The curvature of the energy in N for the Bose–Hubbard model on a pentagon

The bonds ⟨ij⟩ are 1–2, 1–5, 2–3, 3–4, 4–5. N bosons have H = −Σ t(bᵢ†bⱼ + bⱼ†bᵢ) + Σ U nᵢ(nᵢ − 1)/2. With E(N) the lowest eigenvalue, is G = E(N + 1) + E(N − 1) − 2E(N) positive?
  (a) N = 3; t = 1; U = 8
  (b) N = 3; t = 3; U = −1

Bounds are rounded outwards (lower ones down, upper ones up). Percentages come from the rounded numbers as printed.

(a) Take N = 2. Use the symmetric wavefunction ψ of the N positions, labelled by the sites' occupations. A hop from a site with n bosons then carries a factor n. No off-diagonal element is positive, so by Perron–Frobenius some ground state is nonnegative and has every symmetry. Up to the site permutations (1 2 3 4 5) and (1 2)(3 5), the amplitudes (with their weights) are ψ₁ on 20000 (5), ψ₂ on 11000 (10), ψ₃ on 10100 (10). The weight w counts the configurations that share an amplitude, times N!/Π nᵢ!. H is symmetric for the squared norm Σ wψ², and ⟨H⟩ = Σ wψ(Hψ)/Σ wψ². On the amplitudes, H acts as
  (Hψ)₁ = 8ψ₁ − 4ψ₂
  (Hψ)₂ = −2ψ₁ − 2ψ₃
  (Hψ)₃ = −2ψ₂ − 2ψ₃
For any positive ψ, the lowest level is a weighted average of the entry-by-entry ratios Hψ/ψ, as the overlap of ψ with that nonnegative ground state shows. So the least ratio is a lower bound (Barta), while ⟨H⟩ is an upper bound. ψ = (4, 11, 15) gives Hψ = (−12, −38, −52), with ratios of about −3, −3.45, −3.47. The least gives E(2) ≥ −52/15 ≥ −3.4667, and ⟨H⟩ = (−240 − 4180 − 7800)/(80 + 1210 + 2250) = −611/177 ≤ −3.4519.

Take N = 3. The amplitudes (with their weights) are ψ₁ on 30000 (5), ψ₂ on 21000 (30), ψ₃ on 20100 (30), ψ₄ on 11100 (30), ψ₅ on 11010 (30). Now
  (Hψ)₁ = 24ψ₁ − 6ψ₂
  (Hψ)₂ = −ψ₁ + 6ψ₂ − ψ₃ − 2ψ₄
  (Hψ)₃ = −ψ₂ + 7ψ₃ − 2ψ₄ − 2ψ₅
  (Hψ)₄ = −2ψ₂ − 2ψ₃ − 2ψ₅
  (Hψ)₅ = −2ψ₃ − 2ψ₄ − 2ψ₅
ψ = (2, 8, 13, 29, 39) gives Hψ = (0, −25, −53, −120, −162), with ratios of about 0, −3.125, −4.08, −4.14, −4.15. The least gives E(3) ≥ −54/13 ≥ −4.1539, and ⟨H⟩ = (−6000 − 20670 − 104400 − 189540)/(20 + 1920 + 5070 + 25230 + 45630) ≤ −4.1172.

Take N = 4. The amplitudes (with their weights) are ψ₁ on 40000 (5), ψ₂ on 31000 (40), ψ₃ on 30100 (40), ψ₄ on 22000 (30), ψ₅ on 21100 (120), ψ₆ on 21010 (120), ψ₇ on 21001 (60), ψ₈ on 20200 (30), ψ₉ on 20110 (60), ψ₁₀ on 11110 (120). Now
  (Hψ)₁ = 48ψ₁ − 8ψ₂
  (Hψ)₂ = −ψ₁ + 24ψ₂ − ψ₃ − 3ψ₄ − 3ψ₇
  (Hψ)₃ = −ψ₂ + 23ψ₃ − 3ψ₅ − 3ψ₆
  (Hψ)₄ = −4ψ₂ + 16ψ₄ − 4ψ₅
  (Hψ)₅ = −ψ₃ − ψ₄ + 8ψ₅ − ψ₆ − 2ψ₇ − ψ₈ − 2ψ₁₀
  (Hψ)₆ = −ψ₃ − ψ₅ + 6ψ₆ − ψ₇ − ψ₉ − 2ψ₁₀
  (Hψ)₇ = −2ψ₂ − 4ψ₅ − 2ψ₆ + 8ψ₇
  (Hψ)₈ = −4ψ₅ + 16ψ₈ − 4ψ₉
  (Hψ)₉ = −2ψ₆ − 2ψ₈ + 8ψ₉ − 4ψ₁₀
  (Hψ)₁₀ = −2ψ₅ − 2ψ₆ − 2ψ₉ − 2ψ₁₀
ψ = (1, 2, 3, 3, 9, 11, 6, 5, 15, 36) gives Hψ = (32, 17, 7, 4, −34, −39, −14, −16, −56, −142), with ratios of about 32, 8.5, 2.33, 1.33, −3.78, −3.55, −2.33, −3.2, −3.73, −3.94. The least gives E(4) ≥ −71/18 ≥ −3.9445, and ⟨H⟩ = (160 + 1360 + 840 + 360 − 36720 − 51480 − 5040 − 2400 − 50400 − 613440)/(5 + 160 + 360 + 270 + 9720 + 14520 + 2160 + 750 + 13500 + 155520) ≤ −3.8421.

Hence G ≥ −3.9445 − 3.4667 − 2·(−4.1172) = 0.8232 and G ≤ −3.8421 − 3.4519 − 2·(−4.1539) = 1.0138, a range of 21% of the uncertified numerical value 0.928. So G > 0, and at any chemical potential μ strictly between −0.6505 and 0.1727, E − μN is lower at N = 3 than at 2 or 4.

(b) Take N = 2. Up to the site permutations (1 2 3 4 5) and (1 2)(3 5), the amplitudes (with their weights) are ψ₁ on 20000 (5), ψ₂ on 11000 (10), ψ₃ on 10100 (10). Now
  (Hψ)₁ = −ψ₁ − 12ψ₂
  (Hψ)₂ = −6ψ₁ − 6ψ₃
  (Hψ)₃ = −6ψ₂ − 6ψ₃
ψ = (30, 28, 27) gives Hψ = (−366, −342, −330), with ratios of about −12.2, −12.21, −12.22. The least gives E(2) ≥ −110/9 ≥ −12.2223, and ⟨H⟩ = (−54900 − 95760 − 89100)/(4500 + 7840 + 7290) ≤ −12.2139.

Take N = 3. The amplitudes (with their weights) are ψ₁ on 30000 (5), ψ₂ on 21000 (30), ψ₃ on 20100 (30), ψ₄ on 11100 (30), ψ₅ on 11010 (30). Now
  (Hψ)₁ = −3ψ₁ − 18ψ₂
  (Hψ)₂ = −3ψ₁ − 7ψ₂ − 3ψ₃ − 6ψ₄
  (Hψ)₃ = −3ψ₂ − 4ψ₃ − 6ψ₄ − 6ψ₅
  (Hψ)₄ = −6ψ₂ − 6ψ₃ − 6ψ₅
  (Hψ)₅ = −6ψ₃ − 6ψ₄ − 6ψ₅
ψ = (35, 30, 28, 27, 26) gives Hψ = (−645, −561, −520, −504, −486), with ratios of about −18.43, −18.7, −18.57, −18.67, −18.69. The least gives E(3) ≥ −187/10 = −18.7, and ⟨H⟩ = (−112875 − 504900 − 436800 − 408240 − 379080)/(6125 + 27000 + 23520 + 21870 + 20280) ≤ −18.6436.

Take N = 4. The amplitudes (with their weights) are ψ₁ on 40000 (5), ψ₂ on 31000 (40), ψ₃ on 30100 (40), ψ₄ on 22000 (30), ψ₅ on 21100 (120), ψ₆ on 21010 (120), ψ₇ on 21001 (60), ψ₈ on 20200 (30), ψ₉ on 20110 (60), ψ₁₀ on 11110 (120). Now
  (Hψ)₁ = −6ψ₁ − 24ψ₂
  (Hψ)₂ = −3ψ₁ − 3ψ₂ − 3ψ₃ − 9ψ₄ − 9ψ₇
  (Hψ)₃ = −3ψ₂ − 6ψ₃ − 9ψ₅ − 9ψ₆
  (Hψ)₄ = −12ψ₂ − 2ψ₄ − 12ψ₅
  (Hψ)₅ = −3ψ₃ − 3ψ₄ − ψ₅ − 3ψ₆ − 6ψ₇ − 3ψ₈ − 6ψ₁₀
  (Hψ)₆ = −3ψ₃ − 3ψ₅ − 7ψ₆ − 3ψ₇ − 3ψ₉ − 6ψ₁₀
  (Hψ)₇ = −6ψ₂ − 12ψ₅ − 6ψ₆ − ψ₇
  (Hψ)₈ = −12ψ₅ − 2ψ₈ − 12ψ₉
  (Hψ)₉ = −6ψ₆ − 6ψ₈ − ψ₉ − 12ψ₁₀
  (Hψ)₁₀ = −6ψ₅ − 6ψ₆ − 6ψ₉ − 6ψ₁₀
ψ = (34, 27, 25, 25, 22, 22, 23, 22, 21, 20) gives Hψ = (−852, −690, −627, −638, −562, −547, −581, −560, −525, −510), with ratios of about −25.06, −25.56, −25.08, −25.52, −25.55, −24.86, −25.26, −25.45, −25, −25.5. The least gives E(4) ≥ −230/9 ≥ −25.5556, and ⟨H⟩ = (−144840 − 745200 − 627000 − 478500 − 1483680 − 1444080 − 801780 − 369600 − 661500 − 1224000)/(5780 + 29160 + 25000 + 18750 + 58080 + 58080 + 31740 + 14520 + 26460 + 48000) ≤ −25.2881.

Hence G ≥ −25.5556 − 12.2223 − 2·(−18.6436) = −0.4907 and G ≤ −25.2881 − 12.2139 − 2·(−18.7) = −0.102, a range of 177% of the numerical value −0.219. So G < 0, and N = 3 minimizes E − μN at no chemical potential μ.